Is there a gap in a chain that penalizes one entangled pair state?

Each site of an infinite chain has the states |0⟩, |1⟩, |2⟩, and H = Σhᵢ, where hᵢ acts on 2 consecutive sites as P₁ + P₂, with orthogonal projectors on
P₁: 2|00⟩ + |11⟩ + |22⟩
P₂: |12⟩
Bound Δ, the infimum of the positive spectrum over all finite defects and domain walls between zero-energy states.

All bounds are rounded outwards (lower ones down, upper ones up). The percentage after “at least” comes from the printed bounds, and is rounded down.

Up to period 3, the repeating patterns on which no term acts are 01, 02 and 021.

Upper bounds. H maps a finite defect in such patterns only to other shapes and positions of it, and any positive level among these is at least Δ (z is the Bloch phase per step, tried at ±1). A search of hundreds of defects for low levels gave these examples:
- …0101 2020… cannot move. On it H = 1.
- …0101 1 1010…, …1010 0 0101…, …1010 22 1010… and …0101 22 0101… form a closed class, which travels in steps of 2. On it 6H = [[2,2+2z⁻¹,1,1], [2+2z,8,2,2z], [1,2,1,0], [1,2z⁻¹,0,7]]. At z = 1 there is 1 zero mode, and the next level is (6 − √31)/6 ≤ 0.07204.
- …0101 10 0101… reaches more than 1000 shapes. Keeping 3, 10, 40, 200, 1000 of them, always adding the narrowest neighbour (widths up to 3, 4, 7, 27, 127), and minimizing ⟨H²⟩/⟨H⟩, which ignores zero modes, gives Δ ≤ 0.903, 0.575, 0.0586, 0.0465, 0.0465, the last at z = 1.

On 3 sites, h₁+h₂ splits the strings on which it acts into connected classes:
000 011 022 110 220: [[8,2,2,2,2], [2,1,1,0,0], [2,1,1,0,0], [2,0,0,1,1], [2,0,0,1,1]]/6, eigenvalues 0 (×3), 1/3, 5/3
001 100 111 122 221 (and 1 more with this spectrum): [[4,0,2,0,2], [0,4,2,2,0], [2,2,2,1,1], [0,2,1,7,0], [2,0,1,0,1]]/6, characteristic polynomial x²(x − 1)(36x² − 72x + 29), eigenvalues 0 (×2), (6 − √7)/6, 1, (6 + √7)/6
012 (and 3 more with this spectrum): 1

Lower bounds. Let εₘ be the least nonzero level of m consecutive terms with open ends. Terms more than 1 apart commute, so their products are ≥ 0, and ‖h‖ ≤ 1. Squaring the block and adding its translates, as Knabe did, then gives Δ ≥ (mεₘ − 1)/(m − 1), which no length below makes positive. A semidefinite program also looks for a γ for which H² − γH splits into positive m-term pieces and positive distant products, so Δ ≥ γ.
m | largest matrix | εₘ ≥ | in the class of | unknowns in the program | γ | seconds
2 | 5 | 1/3 | 000 | 2 | fails (≈ −0.33) | 0.01
3 | 15 | 0.2006 | 0002 | 19 | fails (≈ −0.084) | 0.02
4 | 29 | 0.1138 | 00102 | 160 | fails (≈ −0.060) | 0.08
5 | 87 | 0.0818 | 000002 | 1239 | fails (≈ −0.023) | 1
6 | 181 | 0.0565 | 0000000 | – | not run | 0.2

So Δ ≤ 0.0465, and none of these lower bounds is positive. The level ε₆ exceeds Δ by at least 21%.